Li₄He¹³⁺ as a trigonal bipyramid: a lower bound from the local energy of a combination of Slater functions

An electron moves around these fixed nuclei, with positions (x, y, z) in bohr:
  1: charge 2 at (0.336, 0, 0)
  2: charge 3 at (−0.097, 0.25, 0)
  3: charge 3 at (−0.097, −0.25, 0)
  4: charge 3 at (0.047, 0, 0.41)
  5: charge 3 at (0.047, 0, −0.41)
E is the ground-state energy. In atomic units, without the constant repulsion between the nuclei, H = −∇²/2 + V, where V is the sum over the nuclei of −(charge)/(distance from the nucleus). Write Δ for ∇².
A variational calculation with many Gaussians gives E ≈ −29.14 (computed). The task is to prove a lower bound without a basis set.

Terms that are alike share a coefficient, and are written as sums:
  Σ is over all the nuclei
  Σ_A is over nucleus 1
  Σ_B is over nuclei 2 and 3
  Σ_C is over nuclei 4 and 5
  Σ_K is over the pairs (1, 2) and (1, 3), 0.50 apart
  Σ_L is over the pairs (1, 4) and (1, 5), 0.50 apart
  Σ_M is over the pair (2, 3), 0.50 apart
  Σ_N is over the pairs (2, 4), (2, 5), (3, 4) and (3, 5), 0.50 apart
  Σ_U is over the triples (1, 2, 4), (1, 2, 5), (1, 3, 4) and (1, 3, 5)
Inside a sum, a, b and d are the electron's distances from the first, second and third nucleus. So |∇a| = 1 and Δa = 2/a, and c = ∇a·∇b is the cosine of the angle between the directions to the two nuclei. Also r² = x² + y² + z².

For a positive function P, which may have cusps but no kink across a surface, the local energy of φ = P is
  W = Hφ/φ = V − ΔP/(2P).
For any state ψ, integration by parts gives ⟨ψ|H − W|ψ⟩ = ∫|∇ψ − ψ∇φ/φ|²/2 ≥ 0, so E ≥ inf W (Barta's inequality). If P is a linear combination of fixed functions, W ≥ a given bound is one linear constraint on the coefficients for each point, so the best bound comes from linear programs, and needs no integrals. Only a few constraints are active. Adding a multiple of f to P changes W at the rate ((V − W)f − Δf/2)/P. The sum of these rates, weighted by the active constraints' Lagrange multipliers, is the rate at which the best bound starts to change, so it gives the coefficient's sign. The exception is an f that outgrows P far away, as a negative coefficient would then make P negative. Limits are for ε → 0⁺. Where W diverges, the constraint is that its leading coefficient is not negative, and the rates are those of that coefficient. The rates use the printed coefficients. Multipliers and optimized values are only computed. The multipliers add up to 1, apart from those where W diverges, and negligible ones are left out. “Proved” means that P > 0 and W ≥ the bound were verified for all configurations by interval arithmetic on boxes, with 1/r as a coordinate far away, and with each pole bounded through its coefficient. Proved bounds are rounded down, and the gaps and their percentages come from the bounds and E as printed.

Far away, W tends to −k²/2 if P falls off as exp(−kr), so the bound can only approach E if k ≤ √(−2E) ≈ 7.63. Start with equal orbitals on all the nuclei, P = Σ(exp(−6.9a)). At a nucleus, W has a pole with coefficient 6.9/P minus the charge. For one nucleus of each kind:
  nucleus 1: P ≈ 1.126, coefficient 4.128
  nucleus 2: P ≈ 1.126, coefficient 3.128
  nucleus 4: P ≈ 1.098, coefficient 3.284
No pole is negative, and E ≥ −44 is proved, which leaves a gap of 15 to the computed E. W is lowest at (0.02, 0, 0), 0.28 from nuclei 2 and 3, which is constraint (1).

Each new term comes from a scan of simple ones, with exponents and constants sized from the variational calculation. Every candidate in turn is added, with all the coefficients roughly optimized, and is set aside if that fails or makes them very large. One of the rest is picked by how close its bound comes to the computed E, with a penalty for a long formula. The other candidates shown are sampled afterwards, favouring those that gain, but leaving out any that beat it or nearly tie. Pairs of the candidates shown are tried too, though some may be skipped. A pair is kept only if it looks clearly better than those tried that include the term picked and have no tiny coefficient. The search also tries dropping a term that it added earlier. These tries are reported only when they are adopted.

Round 1. About 140 candidates are tried for a term βf, including these:
  f = Σ_B(a² exp(−6.9a)), Δf = Σ_B((6 − 41.4a + 47.61a²) exp(−6.9a)). It outgrows P far away, so β ≥ 0.
  f = Σ_L(a² exp(−6.9b)), Δf = Σ_L((6 − 13.8a²/b + 47.61a² − 27.6ac) exp(−6.9b)). It outgrows P far away, so β ≥ 0.
  f = Σ_N(a exp(−6.9b)), Δf = Σ_N((2/a − 13.8a/b + 47.61a − 13.8c) exp(−6.9b)). It outgrows P far away, so β ≥ 0.
  f = exp(−6.9√(0.3 + r²)), Δf = (47.61r²/(0.3 + r²) + 6.9r²/((0.3 + r²)√(0.3 + r²)) − 20.7/√(0.3 + r²)) exp(−6.9√(0.3 + r²)).
  f = Σ_M((a + b) exp(−3.45a − 3.45b)), Δf = Σ_M((2/a − 6.9(a + b)/a + 2/b − 6.9(a + b)/b − 13.8(1 + c) + 23.805(1 + c)(a + b)) exp(−3.45a − 3.45b)). It outgrows P far away, so β ≥ 0.
  f = Σ_L(ab exp(−5a − 5b)), Δf = Σ_L((2a/b + 2b/a − 10a(2 + c) − 10b(2 + c) + 2c + 50ab(1 + c)) exp(−5a − 5b)).
With all the coefficients optimized again:
  f | rate at (1) | best β | bound
  Σ_B(a² exp(−6.9a)) | 0.56 | 11 | −40.1
  Σ_L(a² exp(−6.9b)) | −0.73 | no gain (meaning under about 1% of what is left to gain)
  Σ_N(a exp(−6.9b)) | −2.4 | no gain
  exp(−6.9√(0.3 + r²)) | 0.87 | 45 | −33.6
  Σ_M((a + b) exp(−3.45a − 3.45b)) | 2.1 | 15 | −35.9
  Σ_L(ab exp(−5a − 5b)) | 0.21 | 57 | −39.4
Keep exp(−6.9√(0.3 + r²)), so that P = Σ(exp(−6.9a)) + β exp(−6.9√(0.3 + r²)).
With β = 50, E ≥ −33.8 is proved, which leaves a gap of 4.7.
At the optimum, the active constraint is:
  (1) (0.04, 0, 0.26), 0.15 from nucleus 4: multiplier 1

Round 2. About 130 candidates are tried for a term γf, including these:
  f = Σ_N(exp(−10a − 10b)), Δf = Σ_N((−20/a − 20/b + 200 + 200c) exp(−10a − 10b)).
  f = exp(−10√(0.3 + r²)), Δf = (100r²/(0.3 + r²) + 10r²/((0.3 + r²)√(0.3 + r²)) − 30/√(0.3 + r²)) exp(−10√(0.3 + r²)).
  f = Σ_M((a − b)² exp(−3.45a − 3.45b)), Δf = Σ_M((4(a − b)/a − 6.9(a − b)²/a − 4(a − b)/b − 6.9(a − b)²/b + 4(1 − c) + 23.805(1 + c)(a − b)²) exp(−3.45a − 3.45b)).
  f = z² exp(−6.9√(0.1 + r²))/(0.1 + r²), Δf = (2/(0.1 + r²) − 48.3z²/((0.1 + r²)√(0.1 + r²)) − 14z²/(0.1 + r²)² + 47.61r²z²/(0.1 + r²)² + 34.5r²z²/((0.1 + r²)²√(0.1 + r²)) + 8r²z²/(0.1 + r²)³) exp(−6.9√(0.1 + r²)).
  f = Σ_N(exp(−5a − 5b)), Δf = Σ_N((−10/a − 10/b + 50 + 50c) exp(−5a − 5b)).
  f = z² exp(−10√(0.1 + r²)), Δf = (2 + 100r²z²/(0.1 + r²) + 10r²z²/((0.1 + r²)√(0.1 + r²)) − 70z²/√(0.1 + r²)) exp(−10√(0.1 + r²)).
With all the coefficients optimized again:
  f | rate at (1) | best γ | bound
  Σ_N(exp(−10a − 10b)) | 0.35 | 4.8 | −33.1
  exp(−10√(0.3 + r²)) | 0.0040 | 240 | −32.8
  Σ_M((a − b)² exp(−3.45a − 3.45b)) | −0.088 | −1.9 | −33.5
  z² exp(−6.9√(0.1 + r²))/(0.1 + r²) | 0.66 | 0.45 | −33.4
  Σ_N(exp(−5a − 5b)) | 2.5 | 2.8 | −32.0
  z² exp(−10√(0.1 + r²)) | 0.028 | 11 | −33.4
Keep Σ_N(exp(−5a − 5b)), so that P = Σ(exp(−6.9a)) + β exp(−6.9√(0.3 + r²)) + γ Σ_N(exp(−5a − 5b)).
With γ = 3 and β = 70, E ≥ −32.1 is proved, which leaves a gap of 3.0.
At the optimum, the active constraints are:
  (1) (0.22, 0, 0.3), 0.21 from nucleus 4: multiplier 0.87
  (2) (−0.1, 0.15, 0), 0.10 from nucleus 2: multiplier 0.13

Round 3. About 130 candidates are tried for a term δf, including these:
  f = Σ_M(exp(−10a − 10b)), Δf = Σ_M((−20/a − 20/b + 200 + 200c) exp(−10a − 10b)).
  f = Σ_L(ab exp(−3.45a − 3.45b)), Δf = Σ_L((2a/b + 2b/a − 6.9a(2 + c) − 6.9b(2 + c) + 2c + 23.805ab(1 + c)) exp(−3.45a − 3.45b)). It outgrows P far away, so δ ≥ 0.
  f = Σ_N(b² exp(−6.9a)), Δf = Σ_N((6 − 13.8b²/a + 47.61b² − 27.6bc) exp(−6.9a)). It outgrows P far away, so δ ≥ 0.
  f = Σ_L(exp(−3.45a − 3.45b)/(a + b)), Δf = Σ_L((−6.9/(a(a + b)) − 6.9/(b(a + b)) + 23.805(1 + c)/(a + b) − 2/(a(a + b)²) − 2/(b(a + b)²) + 13.8(1 + c)/(a + b)² + 4(1 + c)/(a + b)³) exp(−3.45a − 3.45b)).
  f = Σ_B(a³ exp(−6.9a)), Δf = Σ_B((12a − 55.2a² + 47.61a³) exp(−6.9a)). It outgrows P far away, so δ ≥ 0.
  f = Σ_K(exp(−3.45a − 3.45b)), Δf = Σ_K((−6.9/a − 6.9/b + 23.805(1 + c)) exp(−3.45a − 3.45b)).
  f = Σ_L((b − a) exp(−6.9b)), Δf = Σ_L((−2/a + 2/b − 13.8(b − a)/b + 13.8(c − 1) + 47.61(b − a)) exp(−6.9b)).
With all the coefficients optimized again:
  f | rates at (1), (2) | weighted sum | best δ | bound
  Σ_M(exp(−10a − 10b)) | −0.0037, 0.28 | 0.033 | 2.3 | −31.98
  Σ_L(ab exp(−3.45a − 3.45b)) | 0.045, −0.11 | 0.025 | 2.3 | −31.98
  Σ_N(b² exp(−6.9a)) | −0.31, −0.49 | −0.33 | no gain
  Σ_L(exp(−3.45a − 3.45b)/(a + b)) | 6.9, −1.2 | 5.8 | 0.20 | −31.63
  Σ_B(a³ exp(−6.9a)) | 0.0148, −0.101 | −0.00025 | no gain
  Σ_K(exp(−3.45a − 3.45b)) | −0.27, 0.16 | −0.21 | no gain
  Σ_L((b − a) exp(−6.9b)) | 1.8, 0.14 | 1.6 | 0.62 | −31.52
Keep Σ_L((b − a) exp(−6.9b)), so that P = Σ(exp(−6.9a)) + β exp(−6.9√(0.3 + r²)) + γ Σ_N(exp(−5a − 5b)) + δ Σ_L((b − a) exp(−6.9b)).
With δ = 0.6, γ = 2.7 and β = 60, E ≥ −31.6 is proved, which leaves a gap of 2.5.
At the optimum, the active constraints are:
  (1) (−0.09, 0.13, 0), 0.12 from nucleus 2: multiplier 0.58
  (2) (0.17, 0, 0), 0.17 from nucleus 1: multiplier 0.38
  (3) (−0.05, 0, 0.55), 0.17 from nucleus 4: multiplier 0.04

Round 4. So far k = 6.9. Try other values in P = Σ(exp(−ka)) + β exp(−k√(0.3 + r²)) + γ Σ_N(exp(−5a − 5b)) + δ Σ_L((b − a) exp(−kb)), optimizing the coefficients for each:
  k = 5.4: −33.66
  k = 6.1: −32.60
  k = 6.6: −31.91
  k = 6.9: −31.52
  k = 7.1: −31.28
  k = 7.6: −31.33
Keep k = 7.1, so that P = Σ(exp(−7.1a)) + β exp(−7.1√(0.3 + r²)) + γ Σ_N(exp(−5a − 5b)) + δ Σ_L((b − a) exp(−7.1b)).
With δ = 0.5, γ = 2.5 and β = 65, E ≥ −31.4 is proved, which leaves a gap of 2.3.
At the optimum, the active constraints are:
  (1) (−0.088, 0.127, 0), 0.12 from nucleus 2: multiplier 0.6
  (2) (0.18, 0, 0), 0.16 from nucleus 1: multiplier 0.34
  (3) (−0.09, 0, 0.56), 0.20 from nucleus 4: multiplier 0.06

Round 5. About 130 candidates are tried for a term ηf, including these:
  f = Σ_M((a² − b²) exp(−20a) + (b² − a²) exp(−20b)), Δf = Σ_M((−120a + 40b²/a + 400a² − 400b² + 80bc) exp(−20a) + (40a²/b − 120b − 400a² + 80ac + 400b²) exp(−20b)).
  f = Σ_N(a² exp(−7.1b)), Δf = Σ_N((6 − 14.2a²/b + 50.41a² − 28.4ac) exp(−7.1b)). It outgrows P far away, so η ≥ 0.
  f = Σ_K(exp(−3.55a − 3.55b)/(a + b)), Δf = Σ_K((−7.1/(a(a + b)) − 7.1/(b(a + b)) + 25.205(1 + c)/(a + b) − 2/(a(a + b)²) − 2/(b(a + b)²) + 14.2(1 + c)/(a + b)² + 4(1 + c)/(a + b)³) exp(−3.55a − 3.55b)).
  f = Σ_N((a² − b²) exp(−10a)), Δf = Σ_N((−60a + 20b²/a + 100a² − 100b² + 40bc) exp(−10a)).
  f = Σ_L(b² exp(−7.1a)), Δf = Σ_L((6 − 14.2b²/a + 50.41b² − 28.4bc) exp(−7.1a)). It outgrows P far away, so η ≥ 0.
  f = y² exp(−7.1√(0.3 + r²))/(0.3 + r²), Δf = (2/(0.3 + r²) − 49.7y²/((0.3 + r²)√(0.3 + r²)) − 14y²/(0.3 + r²)² + 50.41r²y²/(0.3 + r²)² + 35.5r²y²/((0.3 + r²)²√(0.3 + r²)) + 8r²y²/(0.3 + r²)³) exp(−7.1√(0.3 + r²)).
  f = Σ_M(b² exp(−7.1a) + a² exp(−7.1b)), Δf = Σ_M((6 − 14.2b²/a + 50.41b² − 28.4bc) exp(−7.1a) + (6 − 14.2a²/b + 50.41a² − 28.4ac) exp(−7.1b)). It outgrows P far away, so η ≥ 0.
With all the coefficients optimized again:
  f | rates at (1), (2), (3) | weighted sum | best η | bound
  Σ_M((a² − b²) exp(−20a) + (b² − a²) exp(−20b)) | 1.1, 0.0084, 0.00014 | 0.66 | 0.44 | −31.07
  Σ_N(a² exp(−7.1b)) | −0.368, −0.469, 5.94 | −0.024 | no gain
  Σ_K(exp(−3.55a − 3.55b)/(a + b)) | 0.98, 9.2, −0.50 | 3.7 | 0.010 | −31.26
  Σ_N((a² − b²) exp(−10a)) | 0.97, 0.37, 0.10 | 0.71 | 0.51 | −30.94
  Σ_L(b² exp(−7.1a)) | −0.26, −1.2, −0.067 | −0.57 | no gain
  y² exp(−7.1√(0.3 + r²))/(0.3 + r²) | −0.0085, −0.027, −0.011 | −0.015 | −3.2 | −31.24
  Σ_M(b² exp(−7.1a) + a² exp(−7.1b)) | −1.4, −0.38, −0.097 | −0.98 | no gain
Keep Σ_N((a² − b²) exp(−10a)), so that P = Σ(exp(−7.1a)) + β exp(−7.1√(0.3 + r²)) + γ Σ_N(exp(−5a − 5b)) + δ Σ_L((b − a) exp(−7.1b)) + η Σ_N((a² − b²) exp(−10a)).
With η = 0.5, δ = 0.64, γ = 1.3 and β = 49, E ≥ −30.96 is proved, which leaves a gap of 1.8.
At the optimum, the active constraints are:
  (1) (0.025, 0.175, 0), 0.14 from nucleus 2: multiplier 0.51
  (2) (0.19, 0, 0.19), 0.24 from nucleus 1: multiplier 0.29
  (3) (−0.12, 0, 0.52), 0.20 from nucleus 4: multiplier 0.15
  (4) (−0.15, 0.31, 0), 0.080 from nucleus 2: multiplier 0.05

Round 6. About 130 candidates are tried for a term ζf, including these:
  f = Σ_B(a exp(−7.1a)), Δf = Σ_B((2/a − 28.4 + 50.41a) exp(−7.1a)). It outgrows P far away, so ζ ≥ 0.
  f = Σ_M(ab exp(−5a − 5b)), Δf = Σ_M((2a/b + 2b/a − 10a(2 + c) − 10b(2 + c) + 2c + 50ab(1 + c)) exp(−5a − 5b)).
  f = Σ_K((a − b) exp(−7.1a)), Δf = Σ_K((2/a − 14.2(a − b)/a − 2/b + 14.2(c − 1) + 50.41(a − b)) exp(−7.1a)).
  f = Σ_B(a² exp(−10a)), Δf = Σ_B((6 − 60a + 100a²) exp(−10a)).
  f = Σ_A(a² exp(−7.1a)), Δf = Σ_A((6 − 42.6a + 50.41a²) exp(−7.1a)). It outgrows P far away, so ζ ≥ 0.
With all the coefficients optimized again:
  f | rates at (1), (2), (3), (4) | weighted sum | best ζ | bound
  Σ_B(a exp(−7.1a)) | 0.14, −0.18, −0.17, −1.5 | −0.081 | no gain
  Σ_M(ab exp(−5a − 5b)) | −0.0083, 0.0022, −0.0078, −0.078 | −0.0087 | −9.5 | −30.90
  Σ_K((a − b) exp(−7.1a)) | 1.1, 1.9, 0.019, −0.092 | 1.1 | 0.56 | −30.58
  Σ_B(a² exp(−10a)) | −0.029, −0.017, −0.033, −0.47 | −0.048 | −4.7 | −30.81
  Σ_A(a² exp(−7.1a)) | −0.033, 0.032, −0.0090, −0.12 | −0.015 | no gain
Keep Σ_K((a − b) exp(−7.1a)), so that P = Σ(exp(−7.1a)) + β exp(−7.1√(0.3 + r²)) + γ Σ_N(exp(−5a − 5b)) + δ Σ_L((b − a) exp(−7.1b)) + η Σ_N((a² − b²) exp(−10a)) + ζ Σ_K((a − b) exp(−7.1a)).
With ζ = 0.55, η = 0.6, δ = 0.6, γ = 0.9 and β = 37, E ≥ −30.62 is proved, which leaves a gap of 1.5.

Round 7. About 130 candidates are tried for a term κf, including these:
  f = Σ_N(exp(−10a − 10b)).
  f = Σ_L(ab exp(−5a − 5b)).
  f = Σ_N((a − b)² exp(−3.55a − 3.55b)), Δf = Σ_N((4(a − b)/a − 7.1(a − b)²/a − 4(a − b)/b − 7.1(a − b)²/b + 4(1 − c) + 25.205(1 + c)(a − b)²) exp(−3.55a − 3.55b)).
  f = Σ_N(a² exp(−7.1b)). It outgrows P far away, so κ ≥ 0.
  f = Σ_N(b exp(−7.1a)), Δf = Σ_N((2/b − 14.2b/a + 50.41b − 14.2c) exp(−7.1a)). It outgrows P far away, so κ ≥ 0.
With all the coefficients optimized again:
  f | best κ | bound
  Σ_N(exp(−10a − 10b)) | −3.9 | −30.30
  Σ_L(ab exp(−5a − 5b)) | −3.0 | −30.51
  Σ_N((a − b)² exp(−3.55a − 3.55b)) | 3.7 | −30.32
  Σ_N(a² exp(−7.1b)) | no gain
  Σ_N(b exp(−7.1a)) | 0.14 | −30.51
Keep Σ_N(exp(−10a − 10b)), so that P = Σ(exp(−7.1a)) + β exp(−7.1√(0.3 + r²)) + γ Σ_N(exp(−5a − 5b)) + δ Σ_L((b − a) exp(−7.1b)) + η Σ_N((a² − b²) exp(−10a)) + ζ Σ_K((a − b) exp(−7.1a)) + κ Σ_N(exp(−10a − 10b)).
With κ = −4, ζ = 0.54, η = 0.6, δ = 0.5, γ = 1.5 and β = 39, E ≥ −30.33 is proved, which leaves a gap of 1.2.
At the optimum, the active constraints are:
  (1) (−0.066, 0.103, 0), 0.15 from nucleus 2: multiplier 0.301
  (2) (−0.04, 0.14, 0.09), 0.15 from nucleus 2: multiplier 0.27
  (3) (−0.2, 0, 0.58), 0.30 from nucleus 4: multiplier 0.25
  (4) (0.26, 0, 0.25), 0.26 from nucleus 1: multiplier 0.09
  (5) (−0.15, 0.32, 0), 0.088 from nucleus 2: multiplier 0.08
  (6) (0.43, 0, 0), 0.094 from nucleus 1: multiplier 0.009

Round 8. About 130 candidates are tried for a term νf, including these:
  f = Σ_L((a − b)² exp(−3.55a − 3.55b)), Δf = Σ_L((4(a − b)/a − 7.1(a − b)²/a − 4(a − b)/b − 7.1(a − b)²/b + 4(1 − c) + 25.205(1 + c)(a − b)²) exp(−3.55a − 3.55b)).
  f = Σ_C(exp(−10a)), Δf = Σ_C((100 − 20/a) exp(−10a)).
  f = Σ_U((a + b + d) exp(−2.4a − 2.4b − 2.4d)).
  f = Σ_M(ab exp(−10a − 10b)), Δf = Σ_M((2a/b + 2b/a − 20a(2 + c) − 20b(2 + c) + 2c + 200ab(1 + c)) exp(−10a − 10b)).
  f = Σ_M(ab exp(−3.55a − 3.55b)), Δf = Σ_M((2a/b + 2b/a − 7.1a(2 + c) − 7.1b(2 + c) + 2c + 25.205ab(1 + c)) exp(−3.55a − 3.55b)). It outgrows P far away, so ν ≥ 0.
  f = Σ_K(ab exp(−3.55a − 3.55b)), Δf = Σ_K((2a/b + 2b/a − 7.1a(2 + c) − 7.1b(2 + c) + 2c + 25.205ab(1 + c)) exp(−3.55a − 3.55b)). It outgrows P far away, so ν ≥ 0.
  f = Σ_L(a² exp(−7.1b)), Δf = Σ_L((6 − 14.2a²/b + 50.41a² − 28.4ac) exp(−7.1b)). It outgrows P far away, so ν ≥ 0.
With all the coefficients optimized again:
  f | rates at (1), (2), (3), (4), (5), (6) | weighted sum | best ν | bound
  Σ_L((a − b)² exp(−3.55a − 3.55b)) | −0.093, −0.11, 0.096, −0.72, −0.029, 3.2 | −0.072 | −2.3 | −30.19
  Σ_C(exp(−10a)) | −0.76, −0.94, −2.2, −1.6, −0.44, −0.52 | −1.2 | −0.21 | −30.05
  Σ_U((a + b + d) exp(−2.4a − 2.4b − 2.4d)) | −1.0, −0.90, 0.94, 1.6, −2.3, 1.4 | −0.34 | −0.082 | −30.28
  Σ_M(ab exp(−10a − 10b)) | 0.010, 0.0050, −0.00038, −0.00093, 0.0012, −0.00044 | 0.0043 | 38 | −30.23
  Σ_M(ab exp(−3.55a − 3.55b)) | −0.10, −0.093, 0.13, 0.015, −0.32, −0.073 | −0.048 | no gain
  Σ_K(ab exp(−3.55a − 3.55b)) | −0.14, −0.13, 0.13, 0.12, −0.42, −0.66 | −0.073 | no gain
  Σ_L(a² exp(−7.1b)) | −0.35, −0.41, 4.8, −1.2, −0.41, −0.14 | 0.84 | 0.44 | −30.09
Keep Σ_C(exp(−10a)), so that P = Σ(exp(−7.1a)) + β exp(−7.1√(0.3 + r²)) + γ Σ_N(exp(−5a − 5b)) + δ Σ_L((b − a) exp(−7.1b)) + η Σ_N((a² − b²) exp(−10a)) + ζ Σ_K((a − b) exp(−7.1a)) + κ Σ_N(exp(−10a − 10b)) + ν Σ_C(exp(−10a)).
With ν = −0.21, κ = −5, ζ = 0.54, η = 0.62, δ = 0.5, γ = 1.75 and β = 37, E ≥ −30.08 is proved, which leaves a gap of 0.94.

In all, P = Σ(exp(−7.1a)) + 37 exp(−7.1√(0.3 + r²)) + 1.75 Σ_N(exp(−5a − 5b)) + 0.5 Σ_L((b − a) exp(−7.1b)) + 0.62 Σ_N((a² − b²) exp(−10a)) + 0.54 Σ_K((a − b) exp(−7.1a)) − 5 Σ_N(exp(−10a − 10b)) − 0.21 Σ_C(exp(−10a))
gives E ≥ −30.08. The gap is 3.2% of the binding energy, −E.